BH₂⁶⁺ as a scalene triangle: a lower bound from the local energy, built term by term

An electron moves around these fixed nuclei, with positions (x, y, z) in bohr:
  1: charge 5 at (0, −0.01, 0)
  2: charge 1 at (0.32, 0.39, 0)
  3: charge 1 at (−0.28, 0.4, 0)
E is the ground-state energy. In atomic units, without the constant repulsion between the nuclei, H = −∇²/2 + V, where V is the sum over the nuclei of −(charge)/(distance from the nucleus). Write Δ for ∇².
A variational calculation with many Gaussians gives E ≈ −16.481 (computed). The task is to prove a lower bound without a basis set.

Terms that are alike share a coefficient, and are written as sums:
  Σ is over all the nuclei
  Σ_A is over nucleus 1
  Σ_B is over nucleus 2
  Σ_C is over nucleus 3
  Σ_K is over the pair (1, 2), 0.51 apart
  Σ_L is over the pair (1, 3), 0.50 apart
  Σ_M is over the pair (2, 3), 0.60 apart
  Σ_T is over the triple (1, 2, 3)
Inside a sum, a, b and d are the electron's distances from the first, second and third nucleus. So |∇a| = 1 and Δa = 2/a, and c = ∇a·∇b is the cosine of the angle between the directions to the two nuclei. Also r² = x² + y² + z².

The local energy of φ = exp(−S) is
  W = Hφ/φ = V + ΔS/2 − |∇S|²/2.
For any state ψ, integration by parts gives ⟨ψ|H − W|ψ⟩ = ∫|∇ψ − ψ∇φ/φ|²/2 ≥ 0, so E ≥ inf W (Barta's inequality). Here S must be finite inside the region. It may have cusps, but no kink across a surface, which would add a delta function to W. W is concave in the coefficients of S, so optimizing them is a convex problem with one constraint for each configuration, and only a few constraints are active. Adding a multiple of f to S changes W at the rate Δf/2 − ∇S·∇f. It can raise the best bound by at most its coefficient times the sum of these rates, weighted by the active constraints' Lagrange multipliers. Limits are for ε → 0⁺. Where W diverges, the constraint is that its leading coefficient is not negative, and the rates are those of that coefficient. The rates use the printed coefficients. Multipliers and optimized values are only computed. The multipliers add up to 1, apart from those where W diverges, and negligible ones are left out. “Proved” means that W ≥ the bound was verified for all configurations by interval arithmetic on boxes, with 1/r as a coordinate far away, and with each pole bounded through its coefficient. Proved bounds are rounded down, and the gaps and their percentages come from the bounds and E as printed.

Start with S = α Σ_A(a) + β Σ_B(a) + γ Σ_C(a), a product of orbitals on all the nuclei. W's poles at the nuclei must not be negative, so α ≥ 5, β ≥ 1 and γ ≥ 1. But far away all the ∇a are parallel, so |∇S|² tends to at least 49, and the best bound is only −49/2. S needs each cusp only near its own nucleus.

Each new term comes from a scan of simple ones, with additive constants sized from the variational calculation. Every candidate in turn is added, with all the coefficients roughly optimized, and one is picked by how close its bound comes to the computed E, with a penalty for a long formula. The other candidates shown are sampled afterwards, favouring those that gain, but leaving out any that beat it or nearly tie. Pairs of the candidates shown are tried too, though some may be skipped. A pair is kept only if it looks clearly better than those tried that include the term picked and have no tiny coefficient. The search also tries dropping a term that it added earlier, or changing any additive constant in it. These tries are reported only when they are adopted.

Round 1. About 340 candidates are tried for a term δf, including these:
  f = x²y²/(0.2 + r²)², Δf = 2x²/(0.2 + r²)² + 2y²/(0.2 + r²)² − 44x²y²/(0.2 + r²)³ + 24r²x²y²/(0.2 + r²)⁴.
  f = ln(Σ(exp(−5a))), for which, with m for the sum, ∇m = Σ((−5 exp(−5a))∇a), Δm = Σ((25 − 10/a) exp(−5a)) and Δf = Δm/m − |∇m|²/m².
  f = Σ_C(1/(0.02 + a²)), Δf = Σ_C(8a²/(0.02 + a²)³ − 6/(0.02 + a²)²).
  f = ln(Σ_A(exp(−4a)) + Σ_B(exp(−4a)) + 0.7 Σ_C(exp(−4a))).
  f = Σ_T(ln(a + b + d)).
  f = ln(10 Σ_A(exp(−2.5a)) + Σ_B(exp(−2.5a)) + Σ_C(exp(−2.5a))).
With all the coefficients optimized again:
  f | best δ | bound
  x²y²/(0.2 + r²)² | no gain (meaning under about 1% of what is left to gain)
  ln(Σ(exp(−5a))) | −0.23 | −17.09
  Σ_C(1/(0.02 + a²)) | no gain
  ln(Σ_A(exp(−4a)) + Σ_B(exp(−4a)) + 0.7 Σ_C(exp(−4a))) | −0.31 | −17.05
  Σ_T(ln(a + b + d)) | 0.14 | −22.88
  ln(10 Σ_A(exp(−2.5a)) + Σ_B(exp(−2.5a)) + Σ_C(exp(−2.5a))) | −1.6 | −16.72
Keep ln(10 Σ_A(exp(−2.5a)) + Σ_B(exp(−2.5a)) + Σ_C(exp(−2.5a))), so that S = α Σ_A(a) + β Σ_B(a) + γ Σ_C(a) + δ ln(10 Σ_A(exp(−2.5a)) + Σ_B(exp(−2.5a)) + Σ_C(exp(−2.5a))).
With δ = −1.57, γ = 0.06, β = 0.06 and α = 1.334, E ≥ −16.73 is proved, which leaves a gap of 0.25 to the computed E.
At the optimum, the active constraints are:
  (1) (0.01, 0.17, 0.23), 0.29 from nucleus 1: multiplier 0.64
  (2) (0.01, −0.13, 0), 0.12 from nucleus 1: multiplier 0.34
  (3) (−0.32, 0.46, 0), 0.072 from nucleus 3: multiplier 0.02

Round 2. About 330 candidates are tried for a term ηf, including these:
  f = Σ_L(ln(a + b)), Δf = Σ_L(2/(a(a + b)) + 2/(b(a + b)) − 2(1 + c)/(a + b)²).
  f = Σ_L((a − b)³), Δf = Σ_L(−6a²/b + 30a + 6b²/a − 30b − 12ac + 12bc).
  f = ln(Σ(a)), for which, with m for the sum, ∇m = Σ((1)∇a), Δm = Σ(2/a) and Δf = Δm/m − |∇m|²/m².
  f = (x³ − 3xy²)/(0.2 + r²)², Δf = −36x³/(0.2 + r²)³ + 108xy²/(0.2 + r²)³ + 24r²x³/(0.2 + r²)⁴ − 72r²xy²/(0.2 + r²)⁴.
  f = (x³ − 3xy²)/(0.05 + r²)², Δf = −36x³/(0.05 + r²)³ + 108xy²/(0.05 + r²)³ + 24r²x³/(0.05 + r²)⁴ − 72r²xy²/(0.05 + r²)⁴.
  f = Σ_L(1/(a + b)), Δf = Σ_L(−2/(a(a + b)²) − 2/(b(a + b)²) + 4(1 + c)/(a + b)³).
  f = ln(Σ_A(exp(−10a)) + Σ_B(exp(−10a)) + 2 Σ_C(exp(−10a))).
With all the coefficients optimized again:
  f | rates at (1), (2), (3) | weighted sum | best η | bound
  Σ_L(ln(a + b)) | −2.1, −4.0, 3.0 | −2.6 | −0.040 | −16.619
  Σ_L((a − b)³) | −0.94, 4.1, −9.0 | 0.61 | no gain
  ln(Σ(a)) | 0.060, −4.3, 0.069 | −1.4 | −0.049 | −16.664
  (x³ − 3xy²)/(0.2 + r²)² | 0.86, 2.0, −17 | 0.89 | no gain
  (x³ − 3xy²)/(0.05 + r²)² | 4.2, 34, −21 | 14 | no gain
  Σ_L(1/(a + b)) | 5.7, 11, 2.9 | 7.4 | 0.012 | −16.640
  ln(Σ_A(exp(−10a)) + Σ_B(exp(−10a)) + 2 Σ_C(exp(−10a))) | 27, −28, −85 | 6.1 | 0.0027 | −16.704
Keep Σ_L(ln(a + b)), so that S = α Σ_A(a) + β Σ_B(a) + γ Σ_C(a) + δ ln(10 Σ_A(exp(−2.5a)) + Σ_B(exp(−2.5a)) + Σ_C(exp(−2.5a))) + η Σ_L(ln(a + b)).
With η = −0.04, δ = −1.57, γ = 0.127, β = 0.06 and α = 1.39, E ≥ −16.623 is proved, which leaves a gap of 0.14.
At the optimum, the active constraints are:
  (1) (0.12, −0.15, 0), 0.18 from nucleus 1: multiplier 0.57
  (2) (−0.11, 0.14, 0), 0.19 from nucleus 1: multiplier 0.23
  (3) (0.05, 0.13, 0.26), 0.30 from nucleus 1: multiplier 0.2
  (4) (ε − 0.28, 0.4, 0), on nucleus 3: εW → γ − 0.608δ + 2.01η − 1 (to three digits), multiplier 0.32

Round 3. About 330 candidates are tried for a term ζf, including these:
  f = Σ_C(√(0.2 + a²)), Δf = Σ_C(3/√(0.2 + a²) − a²/((0.2 + a²)√(0.2 + a²))).
  f = Σ_L((a − b)²), Δf = Σ_L(12 − 4a/b − 4b/a − 4c).
  f = Σ_M(ln(a + b)), Δf = Σ_M(2/(a(a + b)) + 2/(b(a + b)) − 2(1 + c)/(a + b)²).
  f = ln(Σ(1/(1 + a))), for which, with m for the sum, ∇m = Σ((−1/(1 + a)²)∇a), Δm = Σ(2/(1 + a)³ − 2/(a(1 + a)²)) and Δf = Δm/m − |∇m|²/m².
  f = Σ_C(√(0.05 + a²)), Δf = Σ_C(3/√(0.05 + a²) − a²/((0.05 + a²)√(0.05 + a²))).
  f = Σ_M((a − b)⁴), Δf = Σ_M(8(a − b)³/a − 8(a − b)³/b + 24(1 − c)(a − b)²).
With all the coefficients optimized again:
  f | rates at (1), (2), (3), (4) | weighted sum | best ζ | bound
  Σ_C(√(0.2 + a²)) | −3.0, 5.0, 0.45, 0 | −0.47 | −0.048 | −16.613
  Σ_L((a − b)²) | −3.9, 5.7, 2.1, −0.99 | −0.81 | −0.0040 | −16.617
  Σ_M(ln(a + b)) | −4.84, 9.73, 0.105, 1.67 | 0.035 | no gain
  ln(Σ(1/(1 + a))) | 1.1, −1.9, 0.53, −0.44 | 0.16 | 0.39 | −16.587
  Σ_C(√(0.05 + a²)) | −3.6, 6.7, 0.30, 0 | −0.45 | −0.10 | −16.613
  Σ_M((a − b)⁴) | 0.045, 0.27, 0.017, −0.86 | −0.18 | −0.011 | −16.618
Keep ln(Σ(1/(1 + a))), so that S = α Σ_A(a) + β Σ_B(a) + γ Σ_C(a) + δ ln(10 Σ_A(exp(−2.5a)) + Σ_B(exp(−2.5a)) + Σ_C(exp(−2.5a))) + η Σ_L(ln(a + b)) + ζ ln(Σ(1/(1 + a))).
With ζ = 0.39, η = −0.028, δ = −1.74, γ = 0.172, β = 0.126 and α = 1.111, E ≥ −16.589 is proved, which leaves a gap of 0.11.
At the optimum, the active constraints are:
  (1) (0.06, 0.17, 0.28), 0.34 from nucleus 1: multiplier 0.321
  (2) (0.3, −0.08, 0), 0.31 from nucleus 1: multiplier 0.27
  (3) (−0.02, −0.1, 0), 0.092 from nucleus 1: multiplier 0.22
  (4) (−0.13, 0.18, 0), 0.23 from nucleus 1: multiplier 0.18
  (5) (0.1/ε, −1/ε, 0.1/ε), far away: multiplier 0.009
  (6) (ε − 0.28, 0.4, 0), on nucleus 3: εW → γ − 0.608δ + 2.01η − 0.436ζ − 1 (to three digits), multiplier 0.089

Round 4. About 330 candidates are tried for a term κf, including these:
  f = Σ_L(ln(0.2 + ab)), Δf = Σ_L(2a/(b(0.2 + ab)) + 2b/(a(0.2 + ab)) + 2c/(0.2 + ab) − a²/(0.2 + ab)² − b²/(0.2 + ab)² − 2abc/(0.2 + ab)²).
  f = Σ_B(a²/(1 + a)), Δf = Σ_B(6/(1 + a) − 6a/(1 + a)² + 2a²/(1 + a)³).
  f = ln(Σ_A(exp(−10a)) + Σ_B(exp(−10a)) + 0.5 Σ_C(exp(−10a))).
  f = ln(Σ_A(exp(−4a)) + 30 Σ_B(exp(−4a)) + Σ_C(exp(−4a))).
  f = ln(0.2 Σ_A(exp(−4a)) + Σ_B(exp(−4a)) + Σ_C(exp(−4a))).
  f = Σ_K(1/(a² + b²)), Δf = Σ_K(−12/(a² + b²)² + 8a²/(a² + b²)³ + 8b²/(a² + b²)³ + 16abc/(a² + b²)³).
With all the coefficients optimized again:
  f | rates at (1), (2), (3), (4), (5), (6) | weighted sum | best κ | bound
  Σ_L(ln(0.2 + ab)) | −3.49, −6.65, 11.3, 3.29, 0, 2.48 | 0.38 | 0.018 | −16.582
  Σ_B(a²/(1 + a)) | 0.92, 0.74, −1.7, 0.88, −5.8, 0 | 0.23 | 0.13 | −16.570
  ln(Σ_A(exp(−10a)) + Σ_B(exp(−10a)) + 0.5 Σ_C(exp(−10a))) | 29, 26, −54, 19, 58, −9.8 | 7.5 | 0.0038 | −16.565
  ln(Σ_A(exp(−4a)) + 30 Σ_B(exp(−4a)) + Σ_C(exp(−4a))) | −3.0, −1.5, 6.4, −3.6, 23, −1.0 | −0.49 | −0.010 | −16.584
  ln(0.2 Σ_A(exp(−4a)) + Σ_B(exp(−4a)) + Σ_C(exp(−4a))) | 2.8, 5.0, −1.3, −15, 23, −3.6 | −0.85 | −0.0065 | −16.584
  Σ_K(1/(a² + b²)) | 31, 31, 45, 17, 0, 0 | 31 | 0.00062 | −16.569
Keep ln(Σ_A(exp(−10a)) + Σ_B(exp(−10a)) + 0.5 Σ_C(exp(−10a))), so that S = α Σ_A(a) + β Σ_B(a) + γ Σ_C(a) + δ ln(10 Σ_A(exp(−2.5a)) + Σ_B(exp(−2.5a)) + Σ_C(exp(−2.5a))) + η Σ_L(ln(a + b)) + ζ ln(Σ(1/(1 + a))) + κ ln(Σ_A(exp(−10a)) + Σ_B(exp(−10a)) + 0.5 Σ_C(exp(−10a))).
With κ = 0.004, ζ = 0.39, η = −0.03, δ = −1.82, γ = 0.1666, β = 0.116 and α = 0.964, E ≥ −16.57 is proved, which leaves a gap of 0.089.
At the optimum, the active constraints with the largest multipliers are:
  (1) (0.05, 0.08, 0.27), 0.29 from nucleus 1: multiplier 0.35
  (2) (0.24, −0.11, 0), 0.26 from nucleus 1: multiplier 0.2
  (3) (−0.02, −0.09, 0), 0.082 from nucleus 1: multiplier 0.16
  (4) (0.22, 0.25, 0.26), 0.31 from nucleus 2: multiplier 0.12

Round 5. About 320 candidates are tried for a term νf, including these:
  f = Σ_C(ln(0.3 + a)), Δf = Σ_C(2/(a(0.3 + a)) − 1/(0.3 + a)²).
  f = Σ_K(ln(0.02 + (a − b)²)), Δf = Σ_K(4(a − b)/(a(0.02 + (a − b)²)) − 4(a − b)/(b(0.02 + (a − b)²)) + 4(1 − c)/(0.02 + (a − b)²) + 8(a − b)²(c − 1)/(0.02 + (a − b)²)²).
  f = Σ_M(a/(0.3 + b)), Δf = Σ_M(2/(a(0.3 + b)) − 2a/(b(0.3 + b)²) − 2c/(0.3 + b)² + 2a/(0.3 + b)³).
  f = Σ_K(1/(a² + b²)).
  f = Σ_L(1/(a + b)).
  f = Σ_K(ln(a² + b²)), Δf = Σ_K(12/(a² + b²) − 4a²/(a² + b²)² − 4b²/(a² + b²)² − 8abc/(a² + b²)²).
  f = Σ_C(ln(0.1 + a)), Δf = Σ_C(2/(a(0.1 + a)) − 1/(0.1 + a)²).
With all the coefficients optimized again:
  f | best ν | bound
  Σ_C(ln(0.3 + a)) | no gain
  Σ_K(ln(0.02 + (a − b)²)) | no gain
  Σ_M(a/(0.3 + b)) | −0.0099 | −16.563
  Σ_K(1/(a² + b²)) | 0.00066 | −16.548
  Σ_L(1/(a + b)) | −0.0066 | −16.564
  Σ_K(ln(a² + b²)) | −0.0087 | −16.556
  Σ_C(ln(0.1 + a)) | no gain
Some of their pairs, including the one that looked best, as νf + τg:
  f | g | best ν, τ | bound
  Σ_C(ln(0.3 + a)) | Σ_K(1/(a² + b²)) | 0.014, 0.00072 | −16.543
  Σ_K(ln(a² + b²)) | Σ_C(ln(0.1 + a)) | −0.0090, 0.015 | −16.537
  Σ_K(1/(a² + b²)) | Σ_C(ln(0.1 + a)) | 0.00071, 0.0076 | −16.543
  Σ_C(ln(0.3 + a)) | Σ_K(ln(a² + b²)) | 0.035, −0.0090 | −16.534
Keep Σ_C(ln(0.3 + a)) and Σ_K(ln(a² + b²)), so that S = α Σ_A(a) + β Σ_B(a) + γ Σ_C(a) + δ ln(10 Σ_A(exp(−2.5a)) + Σ_B(exp(−2.5a)) + Σ_C(exp(−2.5a))) + η Σ_L(ln(a + b)) + ζ ln(Σ(1/(1 + a))) + κ ln(Σ_A(exp(−10a)) + Σ_B(exp(−10a)) + 0.5 Σ_C(exp(−10a))) + ν Σ_C(ln(0.3 + a)) + τ Σ_K(ln(a² + b²)).
With τ = −0.009, ν = 0.04, κ = 0.0035, ζ = 0.33, η = −0.045, δ = −1.705, γ = 0.1393, β = 0.1443 and α = 1.2355, E ≥ −16.535 is proved, which leaves a gap of 0.054.

In all, S = 1.2355 Σ_A(a) + 0.1443 Σ_B(a) + 0.1393 Σ_C(a) − 1.705 ln(10 Σ_A(exp(−2.5a)) + Σ_B(exp(−2.5a)) + Σ_C(exp(−2.5a))) − 0.045 Σ_L(ln(a + b)) + 0.33 ln(Σ(1/(1 + a))) + 0.0035 ln(Σ_A(exp(−10a)) + Σ_B(exp(−10a)) + 0.5 Σ_C(exp(−10a))) + 0.04 Σ_C(ln(0.3 + a)) − 0.009 Σ_K(ln(a² + b²))
gives E ≥ −16.535. The gap is 0.33% of the binding energy, −E.